Ground state of 10 particles with the Coulomb repulsion 1/r on a sphere under gravity

10 identical classical particles lie on the sphere ρ² + z² = 1, each with the energy U = (1 + z) (ρ is the distance from the z axis). Each of the 45 pairs adds v = 1/r, with r the straight-line distance. Enclose the lowest energy E₀ over all configurations.

Bounds are rounded outwards (lower ones down, upper ones up). Gaps come from the printed bounds.

The tangent in r² at r = 1.49 gives v ≥ 1.0067 − 0.15116r² (rounded outwards). All points lie in a ball of squared radius 1, so Σ_pairs r² ≤ 100, while U ≥ 0, and E₀ ≥ 30.1.

The best of 600 numerical descents (point group Cs), with its particles grouped by place on the meridian, and with distances and energies from the unrounded positions:
particles | ρ | z | azimuths φ (°) | nearest r | ΣU | Σv within
1 | 0.729 | 0.685 | 0 | 1.077 | 1.684997 | 0
2 | 0.891 | 0.454 | 106 254 | 1.069 | 2.908665 | 0.584264
1 | 0.988 | 0.155 | 180 | 1.048 | 1.155305 | 0
3 | 0.92 to 0.93 | −0.4 to −0.37 | 0 65 295 | 0.986 | 1.820917 | 2.630257
2 | 0.769 | −0.639 | 136 224 | 0.956 | 0.721430 | 0.942257
1 | 0.158 | −0.987 | 0 | 0.956 | 0.012633 | 0
Pairs between rows add 29.418072. The total, verified and rounded up, gives E₀ ≤ 41.8788.

Let K(x, x′) = Σ_m K_m(s, s′) cos m(φ − φ′), s being the place on the meridian. If each K_m is a positive semidefinite form in a few functions of s, then Σ_ij K, with i = j included, is a sum of squares. Subtracting it and sharing the one-body terms among the pairs gives E₀ ≥ 45 min [v − 2K(x, x′) + W(x) + W(x′)] with W = [U − K(x, x)]/9. With functions adapted to the trial configuration above, a semidefinite program picks K at sampled positions, and the minimum is then bounded rigorously on small cells that cover all positions. Its dual, the relaxed optimum, is a pair distribution that no configuration need have. The table gives its (uncertified) particle count and mean z in zones cut midway between the rows above. Gaps are relative to 10a|v′(a)| = 10.1, with a = 0.987 the median nearest distance.
functions for m = 0, 1, … | relaxed optimum | lower bound | gap | seconds
4 2 | 0.02 at 0.84, 0.01 at 0.44, 0.06 at 0.01, 9.87 at −0.29, 0.02 at −0.69, 0.02 at −0.96 | 38.64 | 32% | 6.0
5 2 2 | 0.88 at 0.78, 0.03 at 0.43, 4.58 at 0.08, 0.27 at −0.32, 4.02 at −0.77, 0.22 at −0.92 | 40.73 | 11% | 7.7
7 4 3 2 1 | 0.79 at 0.73, 2.13 at 0.47, 0.69 at 0.16, 3.55 at −0.35, 1.95 at −0.69, 0.89 at −0.97 | 41.771 | 1.1% | 7.6
9 6 5 4 3 2 2 | 0.99 at 0.67, 2.03 at 0.45, 1.19 at 0.09, 2.7 at −0.4, 2.16 at −0.65, 0.93 at −0.97 | 41.8406 | 0.38% | 8.8
11 9 8 7 6 5 4 3 2 1 | 1.06 at 0.66, 1.96 at 0.44, 1.13 at 0.11, 2.88 at −0.4, 1.94 at −0.64, 1.03 at −0.96 | 41.8480 | 0.30% | 10

Of the best kernel's gap of 0.0308 (with shares from unrounded values), 45% is the trial's Σ_ij K, led by m = 1 (13%), m = 4 (13%), m = 2 (7%) and m = 3 (5%). Passing from sampled positions to whole cells loses 11%, and the rest is pairs above the minimum.

The number n of particles with z > cos(27π/32) ≈ −0.882 is 9 in the trial and 9.03 in the best kernel's relaxed optimum. Adding up the table's zones by their means would give 8.97, but the cut runs through a zone. Once n is fixed, pairs with two, one or no particles there can have separate minima. For n = 9 a new kernel gives 36 × 0.929963 + 9 × 0.9299625 ≥ 41.8483. One more kernel is made for n = 0 to 8 together and one for n = 10 (39 s in all), and each n takes the best bound from any kernel, the earlier ones included:
n | E, at least
0 to 6 | 41.9020
7 | 41.8797
8 | 41.8556
9 | 41.8483
10 | 41.8541
Bounds above 41.8788 rule out all but n = 8 to 10 for a ground state. In all, 41.8483 ≤ E₀ ≤ 41.8788, a gap of 0.30% against the tangent's 117%.